Casimir inequalities for a spin-(1, ½, ½, ½, 1) Heisenberg strip with five sites, one square and one pentagon per cell

Each cell n ∈ ℤ has spins aₙ, bₙ, cₙ, dₙ and fₙ of lengths 1, ½, ½, ½ and 1 (ħ = 1), and

H = Σₙ [aₙ·bₙ + dₙ·aₙ₊₁ + 2 (aₙ·cₙ + cₙ·aₙ₊₁ + cₙ·fₙ + fₙ·cₙ₊₁) + bₙ·dₙ].

Bound the ground-state energy per cell, e, in exact rationals by adding angular momenta.

Bounds and percentage ranges are rounded outwards (lower ends down, upper ends up), but a fraction's decimal after ≈ is rounded to the nearest. The gap and percentages come from the printed bounds.

Averaged over n, let x = ⟨aₙ·bₙ + dₙ·aₙ₊₁⟩/2, y = ⟨aₙ·cₙ + cₙ·aₙ₊₁⟩/2, z = ⟨bₙ·dₙ⟩ and u = ⟨cₙ·fₙ + fₙ·cₙ₊₁⟩/2, so that e = 2x + 4y + z + 4u. A block here is two groups of spins, with one coupling inside each and one between them. The pairs in a group of total length A add up to [A(A + 1) − Σs(s + 1)]/2, and groups of lengths A ≥ B have a scalar product in [−B(A + 1), AB]. A block's lowest level, averaged over its images under the lattice's symmetries, is a linear inequality on the means, and a linear program combines these.

Single bonds give x ≥ −1, y ≥ −1, z ≥ −3/4 and u ≥ −1, so e ≥ −2 − 4 − 3/4 − 4 = −43/4 = −10.75.

Blocks of three spins:
- b₁·(a₁ + d₁) ≥ −½×(3/2 + 1), so x + z ≥ −5/4 (the last optimum had −7/4).
- c₁·(f₁ + a₂) ≥ −½×(2 + 1), so y + u ≥ −3/2 (was −2).
Then e = x + (x + z) + 4(y + u) ≥ −1 − 5/4 − 6 = −33/4 = −8.25. An optimal point is x = −1, y = −3/4, z = −1/4, u = −3/4.

Blocks of four spins:
- a₂·(c₁ + d₁ + b₂) ≥ −1×(3/2 + 1), so 2x + y ≥ −5/2 (was −11/4).
- c₁·(a₁ + f₁ + a₂) ≥ −½×(3 + 1), so 2y + u ≥ −2 (was −9/4).
- c₂·(f₁ + a₂ + f₂) ≥ −½×(3 + 1), so y + 2u ≥ −2 (was −9/4).
Then e = (1/2)(2x + y) + (x + z) + (2y + u) + (3/2)(y + 2u) ≥ −5/4 − 5/4 − 2 − 3 = −15/2 = −7.5. An optimal point is x = −11/12, y = −2/3, z = −1/3, u = −2/3.

Blocks of five spins:
- c₂·(f₁ + a₂ + f₂ + a₃) ≥ −½×(4 + 1), so y + u ≥ −5/4 (was −4/3).
Then e = (1/2)(2x + y) + (x + z) + 3(y + u) + (1/2)(y + 2u) ≥ −5/4 − 5/4 − 15/4 − 1 = −29/4 = −7.25. An optimal point is x = −1, y = −1/2, z = −1/4, u = −3/4. Such blocks of six gain nothing in x, y, z and u alone.

Bring in the uncoupled p = ⟨bₙ·cₙ + cₙ·dₙ⟩/2 and q = ⟨aₙ·dₙ + bₙ·aₙ₊₁⟩/2, which must cancel in the end:
- With a₁ + b₁ + c₁ of length 0, 1 or 2, −2 d₁·(a₁ + b₁ + c₁) + a₁·b₁ + a₁·c₁ + b₁·c₁ is at least 0 − 7/4 = −7/4, −1 − 3/4 = −7/4 or −2 + 5/4 = −3/4, so x + y − 2z − p − 2q ≥ −7/4.
- With a₁ + c₁ of length ½ or 3/2, 3 b₁·(a₁ + c₁) + a₁·c₁ is at least −9/4 − 1 = −13/4 or −15/4 + 1/2 = −13/4, so 3x + y + 3p ≥ −13/4.
- With a₁ + d₁ of length ½ or 3/2, 3 b₁·(a₁ + d₁) + a₁·d₁ is at least −9/4 − 1 = −13/4 or −15/4 + 1/2 = −13/4, so 3x + 3z + q ≥ −13/4.
Then e = (1/4)(x + y − 2z − p − 2q) + (1/12)(3x + y + 3p) + (1/2)(3x + 3z + q) + (10/3)(y + u) + (1/3)(y + 2u) ≥ −7/16 − 13/48 − 13/8 − 25/6 − 2/3 = −43/6 ≈ −7.1667. An optimal point is x = −23/24, y = −1/2, z = −1/4, u = −3/4, p = 1/24, q = 3/8.

All two-group blocks of up to six among seven consecutive spins (ordered a₁, b₁, c₁, d₁, f₁, a₂, …), with 19 unknowns, give e ≥ −27/4 = −6.75 from 11 inequalities, a separate certificate that is not printed. The uncoupled p and q were picked with hindsight, by trying subsets of the means in this program's certificate.

From above, take products of blocks in which two groups at full length are coupled to their least total spin. The projection theorem gives the moments, and a bond between blocks has their product. Periods of 1 and 2 cells were searched.
- Single spins, repeated every cell: point a₁, f₁ up and b₁, c₁, d₁ down. Then x = −1/2, y = −1/2, z = 1/4 and u = −1/2, so e ≤ −19/4 = −4.75.
- Pairs: nothing lower was found.
- Up to five spins, repeated every two cells: couple b₁ with d₁ to a singlet, so that ⟨b₁·d₁⟩ = −3/4; likewise b₂ with d₂; couple f₁ + a₂ + f₂ + a₃ (spin 4) with c₂ to total spin 7/2, pointing up, so that, for example, ⟨f₁·c₂⟩ = −5/8, ⟨fᶻ₁⟩ = 35/36 and ⟨cᶻ₂⟩ = −7/18; point c₁ down. Then x = 0, y = (−2×35/72 − 2×5/8)/4 = −5/9, z = −3/4 and u = (−2×35/72 − 2×5/8)/4 = −5/9, so e ≤ −187/36 ≈ −5.1944.

Numerically, locally translation-invariant density matrices on 9 spins certify e ≥ −6.327 (2 s for the best cluster tried), and a matrix-product state of bond dimension 32 certifies e ≤ −6.194 (1 s). The gap between the rational bounds −27/4 (from all two-group blocks) and −187/36 is 1.56, about 25% of |e| ≈ 6.194. By the numerical bounds, the rational lower bound's own error is 27 to 36% of that gap.

The matrix-product state has x = −0.829, y = −0.527, z = 0.107, u = −0.634, p = 0.203 and q = −0.247 (uncertified). Its excess over −43/6 is the sum of each inequality's slack times its multiplier:

inequality | slack | multiplier | product
x + y − 2z − p − 2q ≥ −7/4 | 0.471 | 1/4 | 0.118
3x + y + 3p ≥ −13/4 | 0.845 | 1/12 | 0.070
3x + 3z + q ≥ −13/4 | 0.837 | 1/2 | 0.419
y + u ≥ −5/4 | 0.089 | 10/3 | 0.297
y + 2u ≥ −2 | 0.205 | 1/3 | 0.068

These products, from the rounded means, add up to 0.972.